Electron capture from Be³⁺ (n = 4) into Na¹⁰⁺ (n = 9)

An electron in ℝ³ has H = −½Δ − 11/r_A − 4/r_B in atomic units, with A and B fixed R apart. In ξ = (r_A+r_B)/R and η = (r_B−r_A)/R, the level 10mδ of NaBe¹⁴⁺ has axial angular momentum m = 2, no node in ξ and 7 nodes in η, and 11nδ has one more in η (the names are those of the united atom). How close do their energies E come for 20 ≤ R ≤ 30?

Bounds are rounded outwards (lower ones down, upper ones up). Percentages and the tables' bounds on the gap come from the printed numbers.

A's n = 9 parabolic state with n₁ = 0, n₂ = 6 has E ≈ −121/162 − 4/R − 324/(11R²) − 182.1/R³, and B's n = 4 state with n₂ = 1 has E ≈ −1/2 − 11/R − 33/(2R²) + 99/(2R³). To order 1/R these uncertified curves meet at 7/(20/81) = 28.4, and with all their terms at 24.7. Their combinations have 6 + 1 = 7 or 8 nodes in η.

With E = −2p²/R², 2r_Ar_B(H−E) is the sum of X = −∂(ξ²−1)∂ + 4/(ξ²−1) + p²(ξ²−1) − 15Rξ on ξ > 1 and Y = −∂(1−η²)∂ + 4/(1−η²) + p²(1−η²) − 7Rη on |η| < 1. Both levels use X's lowest eigenvalue α, with Y's eighth or ninth β. Those never coincide, so 10mδ and 11nδ can't cross. As α + β grows with p and vanishes at a level, the level is above a trial energy exactly when α + β > 0 there. On Laguerre and Legendre series, X and Y are diagonal plus a sum of squares. Dropping the squares beyond a cut gives exact floors under α and β, and zeroing the coefficients beyond it gives ceilings.
At R = 24.7 and p = 17.25, 10mδ has α ≤ −300.2 and β ≤ 299.6, so α + β ≤ −0.6, and 11nδ has α ≥ −300.3 and β ≥ 300.5, so α + β ≥ 0.2. In Y, 297.6(1−η²) − 172.9η crests at η = −0.29 with the value 322.7, 23.2 above 10mδ's β ≈ 299.5, so the electron has to tunnel from B to A.

At 24.7, cuts at N Laguerre and L Legendre terms give:
N | L | 10mδ | 11nδ | apart by at least | time
2 | 14 | [−1.91, −0.97] | [−1.82, −0.87] | overlap | 10 ms
2 | 16 | [−1.45, −0.97] | [−1.36, −0.90] | overlap | 10 ms
2 | 18 | [−1.22, −0.97] | [−1.19, −0.94] | overlap | 10 ms
3 | 20 | [−1.017, −0.976] | [−0.977, −0.965] | overlap | 10 ms
3 | 23 | [−0.9813, −0.9780] | [−0.9758, −0.9739] | 0.0022 | 10 ms
4 | 26 | [−0.97846, −0.97842] | [−0.97426, −0.97423] | 0.00416 | 10 ms

From 20 to 30 the two trade places. The last column has each one's probability (uncertified) of being on B's side of the crest in Y's potential.
R | 10mδ | 11nδ | gap ≤ | on B
20 | [−1.106, −1.105] | [−1.057, −1.056] | 0.050 | 0.82, 0.23
23.5 | [−1.004, −1.003] | [−0.994, −0.993] | 0.011 | 0.83, 0.17
24.3 | [−0.9861, −0.9860] | [−0.9809, −0.9808] | 0.0053 | 0.64, 0.36
24.7 | [−0.978426, −0.978425] | [−0.974235, −0.974234] | 0.00420 | 0.33, 0.67
25 | [−0.9737, −0.9736] | [−0.9688, −0.9687] | 0.0050 | 0.13, 0.87
26 | [−0.961, −0.960] | [−0.950, −0.949] | 0.012 | 0.01, 0.99
30 | [−0.923, −0.922] | [−0.886, −0.885] | 0.038 | <0.01, >0.99

A table says nothing between its rows, but the product RE falls as R grows, by the virial theorem. So on a stretch [x, y] the gap is at least (y × 11nδ's floor at y − x × 10mδ's ceiling at x)/y. For instance,
on [28.9, 30], (28.9×0.931 − 30×0.886)/30 ≥ 0.0108;
on [27.97, 28.9], (27.97×0.939 − 28.9×0.902)/28.9 ≥ 0.00678;
on [27.26, 27.97], (27.26×0.946 − 27.97×0.916)/27.97 ≥ 0.00598;
on [24.729, 24.791], (24.729×0.9779 − 24.791×0.9727)/24.791 ≥ 0.00275;
on [24.669, 24.729], (24.669×0.9789 − 24.729×0.9738)/24.729 ≥ 0.00272;
on [24.609, 24.669], (24.609×0.98 − 24.669×0.9748)/24.669 ≥ 0.00281;
on [21.19, 22.08], (21.19×1.066 − 22.08×1.017)/22.08 ≥ 0.00603;
on [20, 21.19], (20×1.105 − 21.19×1.034)/21.19 ≥ 0.00894.
32 stretches prove a gap of at least 0.00250, 72 stretches (1.5 s) prove 0.00390, and 137 stretches (2.9 s) prove 0.00412. So the least gap is in [0.00412, 0.00420], which fixes it to 1.9%; its top end is 0.84% of Be³⁺'s n = 4 binding energy.

The slopes of the two series differ by 7/R² − 25.9/R³ − 695/R⁴ = 0.00789 at R = 24.7. With that, Landau–Zener theory (no bound) gives even odds of capture in one passage at the radial speed π(0.00420)²/(2 ln 2 × 0.00789) = 0.0051.